A one-dimensional cluster ABC with contact forces

The real line holds one particle A of mass 1, one particle B of mass 1 and a fixed centre C. H = Σpᵢ²/2mᵢ + Σgᵢⱼδ(xᵢ − xⱼ) over three pairs (ħ = 1), where g(AB) = −2, g(AC) = −2 and g(BC) = −1. Is ABC stable, and where is the bottom E of its spectrum?

Decimal bounds, including those on the margin of stability, are rounded outwards (lower ones down, upper ones up). Percentages come from the printed bounds.

A pair of reduced mass μ has the cusp exp(−κ|x|), with κ = −μg: κ(AB) = 2 × 1/2 = 1, κ(AC) = 2 × 1 = 2 and κ(BC) = 1 × 1 = 1. So AB is bound at −½ × 1 × 2 = −1, AC is bound at −½ × 2 × 2 = −2 and BC is bound at −½ × 1 × 1 = −1/2.

Share each particle's kinetic energy equally among its attractive pairs (two for A, two for B), which then have reduced masses μ(AB) = 1, μ(AC) = 2 and μ(BC) = 2. That gives E ≥ −Σμg²/2 = −7.

Barta: E is at least the least Hψ/ψ of any positive ψ. The product ψ of the three cusps cancels every δ, and decays in each gap at the rate a = Σκ of the pairs spanning it. With vᵢ = −∂ᵢ ln ψ/mᵢ, the three orderings up to reflection have
ordering | a | v | Hψ/ψ = −Σ½mv² | probability
ABC | 3, 3 | −3, 0, 0 | −9/2 | 1/4
ACB | 3, 2 | −3, 0, 2 | −9/2 − 2 = −13/2 | 3/8
BAC | 2, 3 | −2, −1, 0 | −2 − 1/2 = −5/2 | 3/8
The least value, in ACB, proves E ≥ −13/2 = −6.5000. The probabilities go as 1/Πa, and averaging gives E ≤ −9/2 = −4.5000.

The v need not be a gradient. Squaring ∂ᵢ + mᵢvᵢ proves E ≥ −max Σ½mv² whenever the separation speeds of two neighbours, before and after their exchange, add up to at least −2g: 4 for AB, 4 for AC and 2 for BC. The centre C keeps v = 0. The optimum rounds to this, with v reversed and negated in mirror images.
ordering | v | Σ½mv²
ABC | −3.05, −0.25, 0 | 4.6825
ACB | −2.52, 0, 1.75 | 4.70645
BAC | −2.68, −1.48, 0 | 4.6864
In ACB, for instance, AC has 2.52 + 1.48 = 4 with CAB and CB has 1.75 + 0.25 = 2 with ABC. Hence E ≥ −4.70645.

For an upper bound, let the rate in a gap depend freely on the two groups that it separates: a = 2.8 for A–BC, 2.1 for B–AC and 3.4 for C–AB.
ordering | probability, rounded to sum to 1 | v | Σ½mv² | contacts Σga
ABC | 0.2530 | −2.8, −0.6, 0 | 4.100 | −5.6 − 3.4 = −9
ACB | 0.4096 | −2.8, 0, 2.1 | 6.125 | −5.6 − 2.1 = −7.7
BAC | 0.3374 | −2.1, −1.3, 0 | 3.050 | −4.2 − 6.8 = −11
The unrounded entries give E ≤ −4.5668, and sums of 3, 8 and 24 such functions give −4.5841, −4.6162 and −4.6219 (0.60 s).

Against E ≤ −4.6219, relative gaps are 51% for shared kinetic energy, 41% for Barta and 1.6% for the unrounded v, whose bound is −4.6949 (7 ms). Uncertified, the optimum's multipliers (and the trial state) give probability 0.469 (0.436) to ACB, 0.283 (0.318) to BAC and 0.248 (0.246) to ABC, while ⟨δ⟩ is 1.52 (1.47) for AB, 2.36 (2.31) for AC and 1.64 (1.68) for BC.

Thresholds are −2 for B + AC, −1 for C + AB and −1/2 for A + BC. So ABC is stable, by at least 2.6219 and at most 2.6949, against B + AC.